Weighted clusters for the spin-1/2 ring-exchange model on a modulated body-centred cubic lattice, J = (0.5, 0.8, 1), K = 0.2

Spins 1/2 sit on an infinite body-centred cubic lattice with a periodic pattern of couplings. Its 3D cell has six sites (A1, A2, B, C1, C2, D), and B(1,0,0) is B shifted by (1,0,0) cells. Each cell's 24 bonds form three symmetry classes:
class 1, J₁ = 0.5: A1–B, A1–B(1,0,0), A1–B(0,1,0), A1–B(1,1,0), A2–B, A2–B(1,0,0), A2–B(0,1,0), A2–B(1,1,0) (making sheets)
class 2, J₂ = 0.8: A1–C1, A1–C1(−1,0,0), A1–C1(0,−1,0), A1–C1(−1,−1,0), A2–C2(0,0,−1), A2–C2(−1,0,−1), A2–C2(0,−1,−1), A2–C2(−1,−1,−1) (making sheets)
class 3, J₃ = 1: C1–D, C1–D(−1,0,0), C1–D(0,−1,0), C1–D(−1,−1,0), C2–D, C2–D(−1,0,0), C2–D(0,−1,0), C2–D(−1,−1,0) (making sheets)
H = Σ J Sᵢ·Sⱼ + K Σ R counts each bond once, with K = 0.2 and ħ = 1. Each cell has a term R on the rings A1–B–A2–B(0,1,0), A1–B–A2–B(1,0,0), A1–B(0,1,0)–A2–B(1,1,0) and A1–B(1,0,0)–A2–B(1,1,0). It is the cyclic permutation of the four spins plus its inverse. Bound the ground-state energy per site, e.

Bounds are rounded outwards (lower ones down, upper ones up). Unless stated otherwise, gaps and percentages come from the printed numbers.

Let c₁, c₂, c₃ be the means of ⟨S·S⟩ over each class and r that of ⟨R⟩ over the rings. Then e = (2/3)c₁ + (16/15)c₂ + (4/3)c₃ + (2/15)r. One bond has S·S = −3/4, 1/4 at total spin 0, 1, with levels −0.375, 0.125 in class 1; −0.6, 0.2 in class 2; −0.75, 0.25 in class 3. R lies between −2 and 2. Term by term, e ≥ −(4/3) × 0.375 − (4/3) × 0.6 − (4/3) × 0.75 − (2/3) × 0.4 > −2.5667.

Any state bounds e from above. These repeat a unit along the given cell vectors, perhaps with commuting or disjoint gates on top, so that interval arithmetic can evaluate them on the infinite lattice.
optimized unit | repeated by | e ≤
six unentangled spins | (1,0,0) (0,1,0) (0,0,1) | −0.7666
one 16-site and one 8-site cluster | (2,0,0) (1,−2,0) (0,0,1) | −0.8228
one 16-site and one 8-site cluster joined by six 4-site gates | (2,0,0) (1,−2,0) (0,0,1) | −0.8533

For Anderson's cluster bound, spread one cell's total couplings, 4 for c₁, 6.4 for c₂, 8 for c₃ and 0.8 for r, over the matching terms in a cluster, to make an operator W. Averaged over its symmetry copies, ⟨W⟩ = 6e in the ground state, so e ≥ λ/6 for its lowest eigenvalue λ. The weights can be tuned, and other terms added with weights that cancel over equivalent places, since neither changes that average. These are four of 21 clusters tried with tuned weights, each the best trade-off of bound and simplicity in its size range, except II, picked as a weaker contrast:
I, A1 with its eight neighbours and two further sites: A1, B, B(1,0,0), B(0,1,0), B(1,1,0), A2, C1, C1(−1,0,0), C1(0,−1,0), C1(−1,−1,0), D(−1,−1,0)
II, a class-1 square with six of its 22 neighbours and two further sites: A1, B, A2, B(1,1,0), B(1,0,0), B(0,1,0), C1(−1,0,0), C1(0,−1,0), C2(−1,0,−1), C2(0,−1,−1), D(−1,−1,0), D(−1,−1,−1)
III, A1 with its eight neighbours and four further sites: A1, B, B(1,0,0), B(0,1,0), B(1,1,0), A2, C1(−1,−1,0), C1, C1(−1,0,0), C1(0,−1,0), A1(−1,0,0), A1(0,−1,0), D(−1,−1,0)
IV, A1 with its eight neighbours and six further sites: A1, B, B(1,0,0), B(0,1,0), B(1,1,0), A2, C1, C1(−1,0,0), C1(0,−1,0), C1(−1,−1,0), D(−1,−1,0), A1(1,0,0), A1(−1,0,0), A1(0,1,0), A1(0,−1,0)

The table has certified lower bounds on e, with the number of free weights in brackets. The gap is from a row's best bound to the best trial state's energy, relative to 0.8866, that state's depth below the infinite-temperature energy 1/30.
cluster | sites | bonds by class | equal weights | tuned weights | added pair terms | added four-site terms | gap | seconds
I | 11 | 8+4+4 | −1.0924 | −1.0560 (1) | none free | −1.0560 (3) | 23% | 0.1
II | 12 | 8+4+4 | −1.2796 | −1.2796 (1) | −1.2796 (3) | −1.2796 (23) | 48% | 0.4
III | 13 | 12+8+4 | −1.1016 | −1.0524 (14) | −1.0514 (31) | not run | 22% | 6
IV | 15 | 16+12+4 | −1.0884 | −1.0466 (3) | none free | not run | 22% | 10
On IV, tuned weights close 18% of the gap from −1.0884 and added pair terms none. The 11 sites of I beat the 12 of II by 0.2236.

Number the sites of III from 1 to 13. Each row's terms share its weight evenly.
for | terms | equal weight | mean in a ground state of that W | tuned weight
c₁ | 1–2 | 1/3 | −0.183 | 1.02
c₁ | 1–3, 1–4 | 2/3 | −0.166 | 1.98
c₁ | 1–5 | 1/3 | −0.137 | 0.96
c₁ | 2–6 | 1/3 | −0.306 | 0.05
c₁ | 2–11, 2–12 | 2/3 | −0.271 | −0.1
c₁ | 3–6, 4–6 | 2/3 | −0.333 | 0.12
c₁ | 3–12, 4–11 | 2/3 | −0.248 | −0.1
c₁ | 5–6 | 1/3 | −0.338 | 0.07
c₂ | 1–7 | 0.8 | −0.311 | 1.54
c₂ | 1–8 | 0.8 | −0.393 | 1.44
c₂ | 1–9, 1–10 | 1.6 | −0.331 | 2.95
c₂ | 7–11, 7–12 | 1.6 | −0.369 | 0.29
c₂ | 9–11, 10–12 | 1.6 | −0.426 | 0.18
c₃ | 7–13 | 2 | −0.350 | 2.06
c₃ | 8–13 | 2 | −0.401 | 1.96
c₃ | 9–13, 10–13 | 4 | −0.362 | 3.98
r | 1–2–6–3, 1–2–6–4 | 0.4 | −0.316 | 0.39
r | 1–3–6–5, 1–4–6–5 | 0.4 | −0.419 | 0.41
Equal weights let c₁ be −0.338 on 5–6 but −0.137 on the equivalent 1–5. Tuning gives these two terms the weights 0.070 and 0.96, and both means become −0.251 in a mixture of the tuned W's lowest states. For total Sᶻ = 1/2, 3/2, 5/2, 7/2, 9/2, W's lowest levels are −6.3146, −6.3146, −6.3146, −6.2593, −6.1598, and no other sector goes below the least of them. With these rounded weights, interval Cholesky factorization proves W ≥ −6.3146, so e ≥ −1.0525. The table's −1.0524 comes from a separate certificate, with the weights tuned to seven decimals.

That optimum still tells apart operators that the lattice makes equivalent. Added terms equalize the sets (a) and (b) in turn, each the best of up to four tried, using four of the 17 further free weights.
set | added terms | mean just before its turn | weight
(a) | S·S on 2–7 | 0.194 | −0.484
(a) | S·S on 3–10, 4–9 | 0.200 | 0.267
(a) | S·S on 5–8 | 0.205 | 0.217
(b) | S·S on 6–7 | −0.262 | 0.135
(b) | S·S on 6–8 | −0.296 | −0.058
(b) | S·S on 6–9, 6–10 | −0.285 | −0.077
The 18 earlier weights are now 0.937, 2.028, 1.017, 0.023, −0.194, 0.158, −0.061, 0.092, 1.639, 1.387, 2.835, 0.455, 0.084, 2.217, 1.902, 3.881, 0.411, 0.389. With this rounding, W ≥ −6.3107, so e ≥ −1.0518, a gain of 0.0007. With unrounded weights, the two steps bring 48% and 52% of the gain. The table's −1.0514 comes from a separate certificate, with all 31 free weights tuned to seven decimals.

The best lower bound is the table's entry for IV with tuned weights, whose certificate isn't printed. So −1.0466 ≤ e ≤ −0.8533, which is 0.0867 to 0.2800 below the unentangled state's −0.7666.
uncertified mean | optimum of cluster IV | best trial state | difference × coefficient in e
c₁ | −0.2582 | −0.2626 | −0.0029
c₂ | −0.3163 | −0.2710 | 0.0483
c₃ | −0.3729 | −0.2866 | 0.1151
r | −0.2989 | −0.0531 | 0.0328
The last column adds up to 0.1933, which is cluster IV's gap.

Retuning cluster III, without added terms, at other values of K gives these bounds, beside its uncertified means:
K | e ≥ | c₁ | c₂ | c₃ | r
−0.4 | −1.2039 | 0.20 | −0.34 | −0.37 | 1.82
−0.2 | −1.0612 | −0.28 | −0.31 | −0.37 | 0.34
0 | −1.0351 | −0.28 | −0.33 | −0.37 | 0.04
0.4 | −1.1434 | −0.06 | −0.32 | −0.37 | −1.01
0.6 | −1.2870 | −0.04 | −0.29 | −0.37 | −1.14
1 | −1.6198 | −0.01 | −0.21 | −0.37 | −1.33
Used as a trial state at another K, the original ground state has energy e + ((2/3)r)(K − 0.2), which can't be below that row's bound. Since e ≤ −0.8533, K = 1 gives r ≥ (−1.6198 + 0.8533)/(8/15) ≥ −1.438 and K = −0.2 gives r ≤ (−1.0612 + 0.8533)/(−4/15) ≤ 0.780.